A donor in a prolate valley and a magnetic field

The masses along x, y and z are 1, 1 and 20. In effective atomic units H = ½(p_x + A_x)² + ½(p_y + A_y)² + 0.025p_z² − 1/r, with A = 1.5(−y, x, 0) for a field B = 3. Enclose E, the lowest level with L_z = m = −1 and odd parity under z → −z, in the 3D continuum.

Bounds are rounded outwards (lower ones down, upper ones up). Gaps and percentages come from the printed numbers.

Without the attraction the spectrum starts at E₀ = 1.5, the lowest Landau level.

Lowering every inverse mass to 0.05 and dropping the harmonic term leaves a Coulomb level with n = 3, so E ≥ −1/(2·0.05·3²) − 1.5 ≥ −2.6112. The kinetic energy contains 0.025(p_x² + p_y² + p_z²) and 0.475(p_x² + p_y²). Each can take part of the charge, as a Coulomb problem in 3 and 2 dimensions with n ≥ 3 and 3/2. Shares in the ratio 0.45 : 2.1375 give E ≥ −1/5.175 − 1.5 ≥ −1.6933. From above, the trial function r² e^(−λr) with nℓ = 3d has ⟨H⟩ = (83/280)λ² − (1/3)λ − 1.5 + 9/λ², and λ = 2.5 gives E ≤ 0.9594.

To prove E ≥ ε, show that H − ε has no negative eigenvalue. For a share t of the kinetic energy, write H − ε = [t(p² + λ²)/2 − 1/r] + W. The bracket is diagonal in the Sturmians, which are Coulomb functions with the common exponent λ and ⟨1/r⟩ = 1. Its entries are tλn − 1, with n = radial nodes + ℓ + 1, so only the first few are negative. W is a sum of squares ‖Xψ‖². Projecting each Xψ on a few Sturmians can only lower it, and leaves a finite matrix (Bazley–Fox).

Take t = 0.05, λ = 5.1 and ε = 0.6997, so that W = 0.475|p_x − ip_y − 1.5i(x − iy)|² + 0.05625(x² + y²) + 0.00005 in this sector, where |X|² means X†X. Drop the last term, which is positive. Let c₁ to c₈ be ψ's coefficients on (nℓ) = 3d, 4d, 5d, 5g, 6d, 6g, 7d, 7g. The bracket is nonnegative on all others, and on these it gives
  −0.235c₁² + 0.02c₂² + 0.275c₃² + 0.275c₄² + 0.53c₅² + 0.53c₆² + 0.785c₇² + 0.785c₈².
Projected on n ≤ 5, the term in |p_x − ip_y − 1.5i(x − iy)|² adds
  2.554(c₁ + 0.6915c₂ − 0.2238c₃ + 0.7894c₄ − 0.2668c₅ + 0.3140c₆ + 0.02923c₇ − 0.03613c₈)²
  + 1.430(c₂ + 0.7902c₃ − 0.3261c₄ − 0.9465c₅ + 1.164c₆ + 0.09017c₇ − 0.1115c₈)².
The term in x² + y² adds
  0.01018(c₁ − (√6/2)c₂ + (√21/7)c₃ − (5√14/28)c₄ − (√14/28)c₅ + (√35/28)c₆)²
  + 0.01527(c₂ − (3√14/7)c₃ + (5√21/63)c₄ + (3√21/14)c₅ − 0.7476c₆ − (√21/21)c₇ + 0.2697c₈)²
  + 0.006615(c₃ − (31√6/52)c₅ + (3√6/13)c₇)²
  + 0.007656(c₄ − (7√10/26)c₆ + (2√55/65)c₈)²
  + 0.001541(c₅ − (2/3)c₇)²
  + 0.004934(c₆ − (√22/11)c₈)².
The sum has the diagonal 2.33, 2.70, 1.35, 2.03, 2.02, 2.74, 0.802, 0.809. Eliminating c₈ down to c₁ gives the pivots 0.809, 0.802, 2.64, 0.836, 2.03, 0.437, 0.398, 0.0048. With no negative pivots, E ≥ 0.6997.

Now every square is projected on n ≤ N + 1 and ℓ ≤ max ℓ + 1. The upper bound is Rayleigh–Ritz's on n ≤ N, with its own λ, and both are checked in interval arithmetic.
N | max ℓ | functions | λ | t | lower | upper | gap/binding | seconds, given λ
3 | 2 | 1 | 5 | 0.049 | 0.670 | 0.96 | 0.39 | 0.06
4 | 3 | 2 | 5 | 0.049 | 0.701 | 0.842 | 0.19 | 0.06
5 | 4 | 4 | 5 | 0.048 | 0.7438 | 0.790 | 0.062 | 0.06
7 | 6 | 9 | 6 | 0.035 | 0.74883 | 0.7564 | 0.010 | 0.06
9 | 8 | 16 | 6 | 0.035 | 0.74959 | 0.7508 | 0.0016 | 0.06
12 | 11 | 30 | 6 | 0.035 | 0.749704 | 0.74987 | 2.2e-4 | 0.06
16 | 15 | 56 | 8 | 0.021 | 0.74972230 | 0.7497281 | 7.7e-6 | 0.07
22 | 19 | 108 | 10 | 0.014 | 0.74972297 | 0.74972321 | 3.2e-7 | 0.1
The binding energy obeys 0.75027679 ≤ E₀ − E ≤ 0.75027703, and relative gaps use its lower end. The earlier lower bounds fall short of the best upper one by 448% (heaviest mass), 326% (split charge) and 6.7% (the worked projection).

At N = 12 and ε = 0.749704, W = 0.4825|p_x − ip_y − 1.5i(x − iy)|² + 0.039375(x² + y²) + 0.0075p_z² + 0.015296. Without the term in |p_x − ip_y − 1.5i(x − iy)|², the bound is 0.04; without x² + y², the bound is 0.701; without p_z², the bound is 0.702.

Keeping only the lowest angular momenta, at N = 12 and the same λ, with t searched afresh:
max ℓ | its weight in ψ at N = 22 (uncertified) | lower | upper
2 | 0.8884 | 0.688 | 0.798
4 | 0.0993 | 0.7441 | 0.764
6 | 0.0109 | 0.74906 | 0.7531
8 | 0.0012 | 0.749626 | 0.75042

The best Ritz function's moments (uncertified), with the first trial's in brackets, are ⟨1/r⟩ ≈ 0.908 (0.833), ⟨x² + y²⟩ ≈ 1.20 (1.28), ⟨z²⟩ ≈ 0.422 (0.960), ⟨p_x² + p_y²⟩ ≈ 3.34 (3.57) and ⟨p_z²⟩ ≈ 5.48 (2.68).

Other levels, bounded the same way:
sector | level | lower | upper | level − E ≥ | ≤
m = 0, even in z | 1 | −0.50706 | −0.50704 | −1.25679 | −1.25676
m = 0, odd in z | 1 | 0.31472 | 0.31474 | −0.43501 | −0.43498
m = −1, even in z | 1 | 0.50608 | 0.50609 | −0.24365 | −0.24363

Varying B:
B | E₀ | binding at least | at most
0.9 | 0.45 | 0.46611 | 0.46612
2.1 | 1.05 | 0.65155 | 0.65156
3 | 1.5 | 0.75027 | 0.75028
4.2 | 2.1 | 0.85646 | 0.85647